Is the CCSD density matrix that of any state? The chloromethyl cation (H₂CCl⁺) with C–H at 1.9 Å, (12e, 10o)

The model geometry is planar C2v, with these bond lengths in Å: C–Cl 1.59; each C–H 1.10. Angle: H1–C–H2 121°. From there C–H1 and C–H2 are set to 1.9 Å, the pieces moving rigidly. H is the Coulomb Hamiltonian of 12 electrons in the 10 natural orbitals of a ¹A₁ CASSCF/cc-pVDZ solution, with 6 inner orbitals (4 a₁, 1 b₁, 1 b₂) kept full. This finite model is defined by its integrals in double precision, and its lower bounds say nothing about the continuum.

Orbitals (C2v labels; main atomic weights):
1 (a₁): Cl 3s
2 (b₂): Cl 3p
3 (a₁): σ(C–Cl); Cl 3p 56%, C 2s 29%
4 (b₁): π(C–Cl); Cl 3p 77%, C 2p 22%
5 (a₁): σ(C–H); C 2s 40%, C 2p 31%
6 (b₂): σ(C–H); H 1s 54%, C 2p 42%
7 (a₁): σ*(C–H); H 1s 74%, C 2s 17%
8 (b₂): σ*(C–H); C 2p 48%, H 1s 45%
9 (b₁): π*(C–Cl); C 2p 74%, Cl 3p 21%
10 (a₁): σ*(C–Cl); C 2p 38%, Cl 3p 35%

The determinant Φ with occupations |2222220000⟩ lies at −497.8920 hartree. E is H's lowest singlet eigenvalue, in millihartree (mEh) from there, and −E will be called the correlation energy. Which positivity conditions do the CCSD moments break, and does that take the CCSD energy below E?

Energy bounds are rounded outwards (lower ones down, upper ones up), and the Hartree–Fock, MP2, CCSD and CCSD(T) energies towards E. The bounds' gaps, and the percentages that follow, come from the printed numbers.

⟨H⟩ is linear in the one- and two-electron density matrices (the moments), so its minimum under conditions that every state obeys is a lower bound, here certified in interval arithmetic. The minimizing moments are called the optimum. With annihilators a, occupations n = a†a and their total N, ⟨B†B⟩ ≥ 0 for any linear combination B of monomials aa (D), a†a† (Q) or a†a (G). For aaa (T1) or a†aa (T2), the three-electron terms cancel in ⟨B†B + BB†⟩ ≥ 0. The moments are spin-invariant, and obey the sum rules ⟨X(N − 12)⟩ = ⟨XS_z⟩ = 0 for X = 1 or a†a.

Full CI (3,644 ¹A₁ functions) gives a state Ψ with the leading weights |2222220000⟩ 0.806, |2222202000⟩ 0.057, |2222111100⟩ 0.050, |2222200200⟩ 0.014, |2220220020⟩ 0.010, |2222022000⟩ 0.0081. Ψ proves E ≤ −172.837 and is numerically exact, so a lower bound's gap to that is its own slack. MP2, CCSD (iterated from the CISD amplitudes) and CCSD(T) are floating-point values for the same H, on the restricted Hartree–Fock solution that Φ relaxes to. Its HOMO–LUMO gap is 0.41 hartree. In mEh from Φ, it lies at −5.919, MP2 at −124.387, CCSD at −165.018 and CCSD(T) at −171.132.

The CCSD moments are symmetrized matrix elements between its left (Λ) and right states. They obey the sum rules and give its energy, but since the two states differ, squares need not be positive. Like the optima, they are uncertified. In this selection, n with no arrow counts both spins, and S is an orbital's spin.
rounded mean of | Ψ | CCSD | DQG+T1+T2 | DQG
n₁ | 1.998 | 1.998 | 1.998 | 1.997
n₂ | 1.988 | 1.992 | 1.986 | 1.974
n₃ | 1.969 | 1.973 | 1.968 | 1.955
n₄ | 1.949 | 1.960 | 1.945 | 1.930
n₅ | 1.899 | 1.911 | 1.895 | 1.886
n₆ | 1.781 | 1.802 | 1.776 | 1.765
n₇ | 0.211 | 0.188 | 0.215 | 0.230
n₈ | 0.113 | 0.100 | 0.116 | 0.123
n₉ | 0.060 | 0.047 | 0.065 | 0.095
n₁₀ | 0.033 | 0.030 | 0.035 | 0.045
a†₇↑a†₇↓a₆↓a₆↑ | −0.228 | −0.222 | −0.227 | −0.245
a†₈↑a†₈↓a₆↓a₆↑ | −0.118 | −0.114 | −0.120 | −0.137
a†₉↑a†₉↓a₄↓a₄↑ | −0.108 | −0.099 | −0.109 | −0.118
S₇·S₈ | −0.037 | −0.036 | −0.037 | −0.035
S₅·S₆ | −0.036 | −0.035 | −0.037 | −0.035

An eigenvalue is the least value of a condition's mean square over B with coefficients of norm 1. For the CCSD moments:
condition | eigenvalue | its operator B
D | −0.00043 | 0.97 a₈↓a₈↑ − 0.10 a₇↓a₇↑ + 0.10 a₁₀↓a₇↑ − 0.10 a₁₀↑a₇↓ + 0.10 a₆↓a₆↑ + …
Q | −0.00053 | 0.92 a†₅↑a†₅↓ − 0.33 a†₄↑a†₄↓ + …
G | −0.00062 | 0.69 a†₅↑a₈↑ + 0.69 a†₅↓a₈↓ + …
T1 | −0.00022 | 0.92 a₈↓a₈↑a₂↑ − 0.18 a₁₀↑a₈↓a₁↑ + 0.11 a₆↓a₆↑a₂↑ − 0.10 a₁₀↑a₇↓a₂↑ + …
T2 | −0.0024 | 0.36 n₈↑a₆↑ + 0.33 n₇↓a₆↑ + 0.32 n₈↓a₆↑ + 0.29 n₇↑a₆↑ − 0.28 n₆↓a₆↑ + …

CCSD violates D, for example on orbitals 3 [σ(C–Cl)], 4 [π(C–Cl)], 7 [σ*(C–H)] and 9 [π*(C–Cl)]. Take B₁ = a₄↑a₃↑ and B₂ = a₉↑a₇↑.
rounded mean of | Ψ | CCSD
B₁†B₁ = n₃↑n₄↑ | 0.96144 | 0.96785
B₂†B₂ = n₇↑n₉↑ | 0.00341 | 0.00004
B₁†B₂ = a†₃↑a†₄↑a₉↑a₇↑ | −0.01213 | −0.01118
In the last column the cross term's size exceeds the Cauchy–Schwarz limit √(0.96785×0.00004) = 0.00622. For B = B₁ + 57B₂, ⟨B†B⟩ = 0.96785 + 3249×0.00004 − 114×0.01118 = −0.17671, against 10.65771 in Ψ.

CCSD violates Q, for example on orbitals 4 [π(C–Cl)] and 6 [σ(C–H)]. For B = a†₄↑a†₆↑, B†B = (1−n₄↑)(1−n₆↑) = 1 − n₄↑ − n₆↑ + n₄↑n₆↑ has the mean 0.00278 in Ψ, but −0.00010 in CCSD.

CCSD violates G, for example on orbitals 4 [π(C–Cl)], 6 [σ(C–H)], 8 [σ*(C–H)] and 9 [π*(C–Cl)]. Take B₁ = a†₈↑a₄↓ and B₂ = a†₆↑a₉↓.
rounded mean of | Ψ | CCSD
B₁†B₁ = n₄↓(1−n₈↑) = n₄↓ − n₄↓n₈↑ | 0.92148 | 0.93103
B₂†B₂ = (1−n₆↑)n₉↓ = n₉↓ − n₆↑n₉↓ | 0.00374 | 0.00030
B₁†B₂ = a†₄↓a₈↑a†₆↑a₉↓ = a†₄↓a†₆↑a₉↓a₈↑ | 0.02050 | 0.01958
In the last column the cross term's size exceeds the Cauchy–Schwarz limit √(0.93103×0.00030) = 0.01671. For B = B₁ − 36B₂, ⟨B†B⟩ = 0.93103 + 1296×0.00030 − 72×0.01958 = −0.08993, against 4.29252 in Ψ.

CCSD violates T1, for example on orbitals 1 [Cl 3s], 3 [σ(C–Cl)], 4 [π(C–Cl)], 5 [σ(C–H)], 9 [π*(C–Cl)] and 10 [σ*(C–Cl)]. Take B₁ = a₄↑a₃↑a₁↑, B₂ = a₅↑a₄↑a₁↑ and B₃ = a₁₀↑a₉↑a₁↑ (braces are anticommutators).
rounded mean of | Ψ | CCSD
{B₁†, B₁} = n₁↑n₃↑n₄↑ + (1−n₁↑)(1−n₃↑)(1−n₄↑) = 1 − n₁↑ − n₃↑ − n₄↑ + n₁↑n₃↑ + n₁↑n₄↑ + n₃↑n₄↑ | 0.960586 | 0.967098
{B₂†, B₂} = n₁↑n₄↑n₅↑ + (1−n₁↑)(1−n₄↑)(1−n₅↑) | 0.924969 | 0.935190
{B₃†, B₃} = n₁↑n₉↑n₁₀↑ + (1−n₁↑)(1−n₉↑)(1−n₁₀↑) | 0.003284 | 0.002244
{B₁†, B₂} = −[n₁↑n₄↑ − (1−n₁↑)(1−n₄↑)]a†₃↑a₅↑ = (1 − n₁↑ − n₄↑)a†₃↑a₅↑ | 0.001131 | 0.001270
{B₁†, B₃} = [n₁↑ + (1−n₁↑)]a†₃↑a†₄↑a₁₀↑a₉↑ = a†₃↑a†₄↑a₁₀↑a₉↑ | −0.040117 | −0.039212
{B₂†, B₃} = [n₁↑ + (1−n₁↑)]a†₄↑a†₅↑a₁₀↑a₉↑ = a†₄↑a†₅↑a₁₀↑a₉↑ | −0.026414 | −0.025215
For B = 3B₁ + 2B₂ + 70B₃, the last column gives ⟨B†B + BB†⟩ = 9×0.967098 + 4×0.935190 + 4900×0.002244 + 12×0.001270 − 420×0.039212 − 280×0.025215 = −0.073758, against 4.205262 in Ψ.

The lower bounds L are:
conditions | L | gap over −E | seconds
DQ | −1263.648 | 631% | 0.3
DQG | −204.602 | 18% | 0.4
DQG+T1 | −187.279 | 8.4% | 1.2
DQG+T1+T2 | −174.821 | 1.1% | 9.3
Each comes with an identity ⟨H⟩ − L = a sum of squares, which holds for any moments that obey the sum rules. Split by condition, the certificates found give, in mEh:
certificate | moments | D | Q | G | T1 | T2 | rounding | ⟨H⟩ − L
DQ | Ψ | 144.853 | 945.957 | – | – | – | 0.001 | 1090.811
DQ | CCSD | 145.875 | 952.755 | – | – | – | 0.000 | 1098.630
DQG | Ψ | 2.635 | 6.730 | 22.400 | – | – | 0.000 | 31.765
DQG | CCSD | 3.058 | 6.874 | 29.652 | – | – | 0.000 | 39.584
DQG+T1 | Ψ | 0.180 | 2.072 | 4.845 | 7.344 | – | 0.001 | 14.442
DQG+T1 | CCSD | 0.323 | 2.480 | 10.625 | 8.833 | – | 0.000 | 22.261
DQG+T1+T2 | Ψ | 0.059 | 0.116 | 0.228 | 0.000 | 1.580 | 0.001 | 1.984
DQG+T1+T2 | CCSD | 0.194 | 0.388 | 1.473 | 0.000 | 7.747 | 0.001 | 9.803

CCSD is at least 7.819 mEh above E (about 4.5% of −E), although no state has its moments. CCSD(T) is at least 1.705 mEh above E (about 0.99% of −E). MP2 is at least 48.450 mEh above E (about 28% of −E).